A sum of squares for three coupled anharmonic coordinates

(a) A particle in three dimensions has H = −∇² + V with V = 4x²y² + 2x²z² + y⁴/4 + y²z²/2 + 9z⁴ + x²/4 + y² (ħ²/2m = 1). E₀ is its lowest energy. Enclose E₀ between a sum of squares and a Gaussian.
(b) As in (a), with V = 4x²y² + 2x²z² + y⁴/4 + y²z²/2 + 9z⁴ + x²/2 + y².
(c) As in (a), with V = 4x²y² + 2x²z² + y⁴/4 + y²z²/2 + 9z⁴ + 4x² + y².

Bounds are rounded outwards (lower ones down, upper ones up). Gaps and percentages come from the rounded numbers as printed.

(a) For any real vector field W, H = ΣAᵢ†Aᵢ + U with Aᵢ = ∂ᵢ + Wᵢ and U = V + div W − |W|². So E₀ ≥ min U.

W = (x/2, y/2, z/2) has div W = 3/2 and |W|² = x²/4 + y²/4 + z²/4, so
  U = 4x²y² + 2x²z² + y⁴/4 + y²z²/2 + 9z⁴ + 3y²/4 − z²/4 + 3/2
    = (1/4)(y² + z² − 1/2)² + 35z⁴/4 + 4x²y² + 2x²z² + y² + 23/16
and E₀ ≥ 23/16 > 1.43.

W = (x/2, y, 2z) has div W = 7/2 and |W|² = x²/4 + y² + 4z², so
  U = 4x²y² + 2x²z² + y⁴/4 + y²z²/2 + 9z⁴ − 4z² + 7/2
    = (1/4)(y² + z²)² + (35/4)(z² − 8/35)² + 4x²y² + 2x²z² + 213/70
and E₀ ≥ 213/70 > 3.04.

Upper bound. Let ψ² be Gaussian with variances (α, β, δ) and mean 0, so that its kinetic energy is 1/(4α) + 1/(4β) + 1/(4δ). Here ⟨V⟩ = 4αβ + 2αδ + 3β²/4 + βδ/2 + 27δ² + α/4 + β. With α = 1/3, β = 1/3 and δ = 1/6, E₀ ≤ (3/4 + 3/4 + 3/2) + (4/9 + 1/9 + 1/12 + 1/36 + 3/4 + 1/12 + 1/3) = 29/6 < 4.84.

So 3.04 ≤ E₀ ≤ 4.84, a gap of 38% of the zero-point energy. Numerically (uncertified) E₀ ≈ 4.717. On the same scale the lower bounds 1.43 and 3.04 miss it by 70% and 36%, and the upper by 2.6%.

(b) W = (2x/3, 2y/3, 2z/3) has div W = 2 and |W|² = 4x²/9 + 4y²/9 + 4z²/9, so
  U = 4x²y² + 2x²z² + y⁴/4 + y²z²/2 + 9z⁴ + x²/18 + 5y²/9 − 4z²/9 + 2
    = (1/4)(y² + z² − 8/9)² + 35z⁴/4 + 4x²y² + 2x²z² + x²/18 + y² + 146/81
and E₀ ≥ 146/81 > 1.80.

W = (2x/3, 7y/6, 2z) has div W = 23/6 and |W|² = 4x²/9 + 49y²/36 + 4z², so
  U = 4x²y² + 2x²z² + y⁴/4 + y²z²/2 + 9z⁴ + x²/18 − 13y²/36 − 4z² + 23/6
    = (1/4)(y² + z² − 13/18)² + (35/4)(z² − 131/630)² + 4x²y² + 2x²z² + x²/18 + 4189/1260
and E₀ ≥ 4189/1260 > 3.32.

Upper bound. Here ⟨V⟩ = 4αβ + 2αδ + 3β²/4 + βδ/2 + 27δ² + α/2 + β. With α = 1/3, β = 1/3 and δ = 1/6, E₀ ≤ (3/4 + 3/4 + 3/2) + (4/9 + 1/9 + 1/12 + 1/36 + 3/4 + 1/6 + 1/3) = 59/12 < 4.92.

So 3.32 ≤ E₀ ≤ 4.92, a gap of 33% of the zero-point energy. Numerically (uncertified) E₀ ≈ 4.815. On the same scale the lower bounds 1.80 and 3.32 miss it by 63% and 31%, and the upper by 2.2%.

(c) W = (4x/3, 4y/3, 4z/3) has div W = 4 and |W|² = 16x²/9 + 16y²/9 + 16z²/9, so
  U = 4x²y² + 2x²z² + y⁴/4 + y²z²/2 + 9z⁴ + 20x²/9 − 7y²/9 − 16z²/9 + 4
    = (1/4)(y² + z² − 14/9)² + (35/4)(z² − 2/35)² + 4x²y² + 2x²z² + 20x²/9 + 9544/2835
and E₀ ≥ 9544/2835 > 3.36.

W = (2x, 5y/4, 2z) has div W = 21/4 and |W|² = 4x² + 25y²/16 + 4z², so
  U = 4x²y² + 2x²z² + y⁴/4 + y²z²/2 + 9z⁴ − 9y²/16 − 4z² + 21/4
    = (1/4)(y² + z² − 9/8)² + (35/4)(z² − 11/56)² + 4x²y² + 2x²z² + 2059/448
and E₀ ≥ 2059/448 > 4.59.

Upper bound. Here ⟨V⟩ = 4αβ + 2αδ + 3β²/4 + βδ/2 + 27δ² + 4α + β. With α = 1/4, β = 1/3 and δ = 1/6, E₀ ≤ (1 + 3/4 + 3/2) + (1/3 + 1/12 + 1/12 + 1/36 + 3/4 + 1 + 1/3) = 211/36 < 5.87.

So 4.59 ≤ E₀ ≤ 5.87, a gap of 22% of the zero-point energy. Numerically (uncertified) E₀ ≈ 5.765. On the same scale the lower bounds 3.36 and 4.59 miss it by 42% and 20%, and the upper by 1.8%.